Bound states of a network with nine attractive vertices and one lead

The wires are AB, AE, BC, BD, CL, EG, GI, HI, IK of length 1; CE, EF, FH, GJ, JK, JL of length 2. A half-infinite lead starts at H. A continuous ψ has the energy ∫ψ′² + Σαψ(vertex)², with α = −3/2 at B, C and K; α = −1 at F, G and I; α = −1/2 at A, H and L; α = 0 at D, E and J. Count the levels λ = −κ² below the continuum, and bound them.

Bounds on λ and κ are rounded outwards (lower ones down, upper ones up), and for the supersolution κ coth κℓ is rounded down and κ/sinh κℓ up. Percentages and factors come from the printed bounds, and are rounded up.

For given vertex values, named after the vertices, the least energy is approached with ψ linear on the wires and nearly constant on the leads:

3A²/2 + 3B²/2 + C² + D² + 3E² + 3G²/2 + H² + 2I² + 3J²/2 + L² − 2AB − 2AE − 2BC − 2BD − CE − 2CL − EF − 2EG − FH − 2GI − GJ − 2HI − 2IK − JK − JL
= (D − B)² + (3/2)(A − 2B/3 − 2E/3)² − (1/6)(B + 6C + 4E)² + 7(C + E/2 − L/7)² + (H − F/2 − I)² − (1/4)(F + 2E + 2I)² + (6/7)(L + 7E/12 − 7J/12)² + (95/24)(E − 24G/95 + 24I/95 + 7J/95)² + (237/190)(G − 142I/237 − 27J/79)² + (308/237)(I − 39J/154 − 237K/308)² + (295/308)(J − 232K/295)² − (1607/1180)K².

With three negative squares, there are exactly three negative levels.

Cutting every wire at its midpoint lowers all levels, and forcing ψ = 0 at a vertex's neighbours raises the lowest. Either way, each attractive vertex is left at the centre of a star, whose κ solves one equation.

vertex | cut star | pinned star
A | κ[2 tanh(κ/2)] = 1/2, κ ≤ 0.723 | unbound: Σ1/ℓ = 2 ≥ 1/2
B | κ[3 tanh(κ/2)] = 3/2, κ ≤ 1.044 | unbound: Σ1/ℓ = 3 ≥ 3/2
C | κ[2 tanh(κ/2) + tanh(κ)] = 3/2, κ ≤ 0.935 | unbound: Σ1/ℓ = 5/2 ≥ 3/2
F | κ[2 tanh(κ)] = 1, κ ≤ 0.772 | unbound: Σ1/ℓ = 1 ≥ 1
G | κ[2 tanh(κ/2) + tanh(κ)] = 1, κ ≤ 0.745 | unbound: Σ1/ℓ = 5/2 ≥ 1
H | κ[1 + tanh(κ/2) + tanh(κ)] = 1/2, κ ≤ 0.336 | unbound: Σ1/ℓ = 3/2 ≥ 1/2
I | κ[3 tanh(κ/2)] = 1, κ ≤ 0.84 | unbound: Σ1/ℓ = 3 ≥ 1
K | κ[tanh(κ/2) + tanh(κ)] = 3/2, κ ≤ 1.133 | unbound: Σ1/ℓ = 3/2 ≥ 3/2
L | κ[tanh(κ/2) + tanh(κ)] = 1/2, κ ≤ 0.602 | unbound: Σ1/ℓ = 3/2 ≥ 1/2

So λ₁ ≥ −1.29. No pinned star binds, though the network does.

For given vertex values, the least energy plus κ²∫ψ² is a quadratic form. Its matrix Q has the diagonal α + κ×(leads) + Σκ coth κℓ and the off-diagonals −κ/sinh κℓ. At κ = 0.8, (κ coth κℓ, κ/sinh κℓ) is (1.204, 0.901) for ℓ = 1; (0.867, 0.337) for ℓ = 2. Rounded down and applied to (33, 49, 44, 37, 20, 21, 33, 24, 55, 22, 100, 30), Q gives

A: 1.908×33 − 0.901×(49 + 20) = 0.795
B: 2.112×49 − 0.901×(33 + 44 + 37) = 0.774
C: 1.775×44 − 0.901×(49 + 30) − 0.337×20 = 0.181
D: 1.204×37 − 0.901×49 = 0.399
E: 4.142×20 − 0.901×(33 + 33) − 0.337×(44 + 21) = 1.469
F: 0.734×21 − 0.337×(20 + 24) = 0.586
G: 2.275×33 − 0.901×(20 + 55) − 0.337×22 = 0.086
H: 2.371×24 − 0.337×21 − 0.901×55 = 0.272
I: 2.612×55 − 0.901×(33 + 24 + 100) = 2.203
J: 2.601×22 − 0.337×(33 + 100 + 30) = 2.291
K: 0.571×100 − 0.901×55 − 0.337×22 = 0.131
L: 1.571×30 − 0.901×44 − 0.337×22 = 0.072

Such a positive vector with no negative row (a supersolution) makes Q positive semidefinite, so λ₁ ≥ −0.64. In general Q has one negative pivot for each level below −κ². Take the pivots from A to L.

At κ = 0.792 they are 1.90, 1.67, 1.28, 0.529, 2.95, 0.684, 1.97, 2.18, 1.80, 2.51, 0.039, 0.024, and at 0.791 the negative one is L's −0.025, so −0.6273 ≤ λ₁ ≤ −0.6256.
At κ = 0.737 they are 1.85, 1.57, 1.14, 0.393, 2.28, 0.582, 1.77, 2.01, 1.59, 2.36, −0.125, 0.013, and at 0.736 the negative ones are K's −0.13 and L's −0.017, so −0.5432 ≤ λ₂ ≤ −0.5416.
At κ = 0.396 they are 1.60, 1.06, 0.311, −2.41, 4.00, 0.150, 1.39, 0.111, −11.7, 1.74, 0.172, 0.077, and at 0.395 the negative ones are D's −2.4, I's −14 and L's −0.0060, so −0.15682 ≤ λ₃ ≤ −0.15602.

Against those upper bounds, κ² of the deepest cut stars overstates the binding energies by at most a factor of 2.1, a factor of 2.1 and a factor of 5.7, and the supersolution, with κ set just above the numerical ground state's, overstates the first by at most 2.4%.